Weighted clusters for the spin-1/2 XXZ model on the trillium lattice, Δ = 2

Spins 1/2 sit on the infinite trillium lattice (a chiral cubic net with three triangles at each site). Its 3D cell has four sites (A1 to A4), and A2(0,0,−1) is A2 shifted by (0,0,−1) cells. Each cell's twelve bonds are equivalent, with J = 1: A1–A2, A1–A2(0,0,−1), A1–A3, A1–A3(0,1,0), A1–A4, A1–A4(1,0,0), A2–A3, A2–A3(1,0,0), A2–A4(1,0,1), A2–A4(1,−1,1), A3–A4(0,−1,0), A3–A4(0,−1,1).
H = Σ J (SˣᵢSˣⱼ + SʸᵢSʸⱼ + Δ SᶻᵢSᶻⱼ) counts each bond once, with Δ = 2 and ħ = 1. Bound the ground-state energy per site, e.

Bounds are rounded outwards (lower ones down, upper ones up), and a tiny safety margin can shift even round values. Unless stated otherwise, gaps and percentages come from the printed numbers.

Let t be the mean of ⟨SˣSˣ + SʸSʸ⟩ over the bonds and z that of ⟨SᶻSᶻ⟩ over the bonds. Then e = 3t + 6z. One bond splits by its total Sᶻ, with levels −1, 0, 0.5. Term by term, e ≥ −3 × 1 = −3.0000.

Any state bounds e from above. These repeat a unit along the given cell vectors, perhaps with commuting or disjoint gates on top, so that interval arithmetic can evaluate them on the infinite lattice.
optimized unit | repeated by | e ≤
16 unentangled spins | (1,0,0) (0,1,0) (0,0,4) | −0.5745
16 spins with 48 commuting gates exp(−iθSᶻSᶻ), one a bond, in local axes | (1,0,0) (0,1,0) (0,0,4) | −0.6987
one 16-site cluster | (1,1,0) (1,0,−2) (1,−1,0) | −0.6668
one 16-site cluster joined by four 4-site gates | (1,1,0) (1,0,−2) (1,−1,0) | −0.6947

For Anderson's cluster bound, spread one cell's total couplings, 12 for t and 24 for z, over the matching terms in a cluster, to make an operator W. Averaged over its symmetry copies, ⟨W⟩ = 4e in the ground state, so e ≥ λ/4 for its lowest eigenvalue λ. The weights can be tuned, and other terms added with weights that cancel over equivalent places, since neither changes that average. These are six of 50 clusters tried with tuned weights, each the best trade-off of bound and simplicity in its size range, except V, picked as a weaker contrast:
I, a triangle: A1, A2, A3
II, A1 with its six neighbours: A1, A2, A3, A4, A2(0,0,−1), A3(0,1,0), A4(1,0,0)
III, A1 with its six neighbours and one further site: A1, A2(0,0,−1), A4(1,0,0), A2, A3, A3(0,1,0), A4, A2(−1,0,0)
IV, a triangle with eight of its twelve neighbours: A1, A2, A3, A1(0,−1,0), A3(0,1,0), A4, A4(0,−1,0), A2(−1,0,0), A2(0,0,−1), A4(1,0,0), A4(0,−1,1)
V, a triangle with six of its twelve neighbours and three further sites: A1, A2, A3, A4, A4(1,0,0), A4(0,−1,0), A4(1,0,1), A4(0,−1,1), A4(1,−1,1), A1(0,−1,1), A2(−1,0,−1), A3(1,1,0)
VI, a pentagon with nine of its 15 neighbours: A1, A3, A2(−1,0,0), A1(−1,0,0), A4, A4(0,−1,1), A3(0,1,0), A2(−1,0,−1), A4(0,−1,0), A4(0,0,1), A2, A3(−1,0,0), A1(0,−1,0), A1(−1,0,1)

The table has certified lower bounds on e, with the number of free weights in brackets. The gap is from a row's best bound to the best trial state's energy, relative to that energy's magnitude, 0.6987.
cluster | sites | bonds | equal weights | tuned weights | added pair terms | added four-site terms | gap | seconds
I | 3 | 3 | −1.0001 | none free | none free | not run | 43% | <0.1
II | 7 | 9 | −1.0001 | −0.8807 (2) | none free | none free | 26% | 0.3
III | 8 | 10 | −1.2001 | −0.8807 (18) | −0.8805 (44) | not run | 26% | 0.6
IV | 11 | 15 | −1.0001 | −0.8669 (14) | −0.8627 (40) | not run | 23% | 2
V | 12 | 15 | −1.4259 | −1.0001 (4) | −0.9993 (10) | not run | 43% | 3
VI | 14 | 23 | −1.0104 | −0.8639 (22) | −0.8567 (78) | not run | 23% | 40
On VI, tuned weights close 47% of the gap from −1.0104 and added pair terms 2.3%. The 11 sites of IV beat the 12 of V by 0.1366.

Number the sites of IV from 1 to 11. Each row's terms share its weight evenly.
for | terms | equal weight | mean in a ground state of that W | tuned weight
t | 1–2, 2–3 | 1.6 | −0.222 | 2.514
t | 1–3 | 0.8 | −0.056 | 1.827
t | 1–5, 3–4 | 1.6 | −0.056 | 1.576
t | 1–6, 3–7 | 1.6 | −0.056 | 1.576
t | 1–9, 3–8 | 1.6 | −0.056 | 1.577
t | 1–10, 3–11 | 1.6 | −0.056 | 1.576
t | 4–7, 5–6 | 1.6 | −0.389 | 0.677
t | 8–11, 9–10 | 1.6 | −0.389 | 0.677
z | 1–2, 2–3 | 3.2 | −0.111 | 5.993
z | 1–3 | 1.6 | −0.028 | 3.32
z | 1–5, 3–4 | 3.2 | −0.028 | 2.759
z | 1–6, 3–7 | 3.2 | −0.028 | 2.76
z | 1–9, 3–8 | 3.2 | −0.028 | 2.76
z | 1–10, 3–11 | 3.2 | −0.028 | 2.76
z | 4–7, 5–6 | 3.2 | −0.194 | 1.824
z | 8–11, 9–10 | 3.2 | −0.194 | 1.824
Equal weights let t be −0.389 on 8–11 but −0.056 on the equivalent 1–10. Tuning gives these two terms the weights 0.34 and 0.79, and both means become −0.134 in a mixture of the tuned W's lowest states. For total Sᶻ = 1/2, 3/2, 5/2, 7/2, 9/2, W's lowest levels are −3.4677, −3.4674, −3.4274, −3.3391, −0.9357, and no other sector goes below the least of them. With these rounded weights, interval Cholesky factorization proves W ≥ −3.4677, so e ≥ −0.8670. The table's −0.8669 comes from a separate certificate, with the weights tuned to seven decimals.

That optimum still tells apart operators that the lattice makes equivalent. Added terms equalize the sets (a), (b) and (c) in turn, each the best of up to four tried, using 16 of the 26 further free weights.
set | added terms | mean just before its turn | weight
(a) | Sᶻ₁Sᶻ₇, Sᶻ₃Sᶻ₆ | 0.033 | 0.09
(a) | Sᶻ₁Sᶻ₈, Sᶻ₃Sᶻ₉ | 0.033 | 0.14
(a) | Sᶻ₂Sᶻ₅, Sᶻ₂Sᶻ₄ | 0.018 | −0.06
(a) | Sᶻ₂Sᶻ₁₀, Sᶻ₂Sᶻ₁₁ | 0.018 | −0.11
(a) | Sᶻ₄Sᶻ₉, Sᶻ₅Sᶻ₈ | −0.028 | −0.04
(a) | Sᶻ₄Sᶻ₁₁, Sᶻ₅Sᶻ₁₀ | 0.016 | −0.02
(a) | Sᶻ₆Sᶻ₈, Sᶻ₇Sᶻ₉ | −0.028 | −0.02
(a) | Sᶻ₇Sᶻ₈, Sᶻ₆Sᶻ₉ | 0.016 | 0.02
(b) | SˣSˣ + SʸSʸ on 1–7, 3–6 | 0.035 | 0.16
(b) | SˣSˣ + SʸSʸ on 1–8, 3–9 | 0.047 | 0.09
(b) | SˣSˣ + SʸSʸ on 2–4, 2–5 | 0.025 | −0.03
(b) | SˣSˣ + SʸSʸ on 2–10, 2–11 | 0.018 | 0.01
(b) | SˣSˣ + SʸSʸ on 4–9, 5–8 | −0.008 | −0.05
(b) | SˣSˣ + SʸSʸ on 4–11, 5–10 | 0.013 | −0.06
(b) | SˣSˣ + SʸSʸ on 6–8, 7–9 | −0.0001 | −0.02
(b) | SˣSˣ + SʸSʸ on 6–9, 7–8 | −0.004 | −0.1
(c) | SˣSˣ + SʸSʸ on 1–11, 3–10 | 0.053 | 0.13
(c) | SˣSˣ + SʸSʸ on 2–6, 2–7 | 0.056 | 0.04
(c) | SˣSˣ + SʸSʸ on 4–8, 5–9 | −0.011 | −0.17
The 16 earlier weights are now 2.45, 2, 1.5, 1.56, 1.48, 1.66, 0.68, 0.67, 4.71, 2.89, 3.11, 3.03, 3.27, 2.86, 2.04, 2.09. With this rounding, W ≥ −3.4577, so e ≥ −0.8645, a gain of 0.0025. With unrounded weights, the three steps bring 23%, 20% and 57% of the gain. The table's −0.8627 comes from a separate certificate, with all 40 free weights tuned to seven decimals.

The best lower bound is the table's entry for VI with added pair terms, whose certificate isn't printed. So −0.8567 ≤ e ≤ −0.6987, which is 0.1242 to 0.2822 below the unentangled state's −0.5745. Diagonalizing 16 sites with periods (1,0,1) (1,0,−1) (0,2,0) gives an uncertified −0.7932.
uncertified mean | optimum of cluster VI | best trial state | difference × coefficient in e
t | −0.1324 | −0.0932 | 0.1176
z | −0.0766 | −0.0699 | 0.0402
The last column adds up to 0.1578, which differs from cluster VI's gap of 0.1580 owing to rounding.

Retuning cluster IV, without added terms, at other values of Δ gives these bounds, beside its uncertified means:
Δ | e ≥ | t | z
0.5 | −0.5396 | −0.15 | −0.07
1 | −0.6420 | −0.14 | −0.07
1.5 | −0.7523 | −0.14 | −0.08
2.5 | −0.9841 | −0.13 | −0.08
3 | −1.1030 | −0.13 | −0.08
4 | −1.3442 | −0.12 | −0.08
Used as a trial state at another Δ, the original ground state has energy e + (3z)(Δ − 2), which can't be below that row's bound. Since e ≤ −0.6987, Δ = 4 gives z ≥ (−1.3442 + 0.6987)/6 ≥ −0.108 and Δ = 0.5 gives z ≤ (−0.5396 + 0.6987)/(−4.5) ≤ −0.035.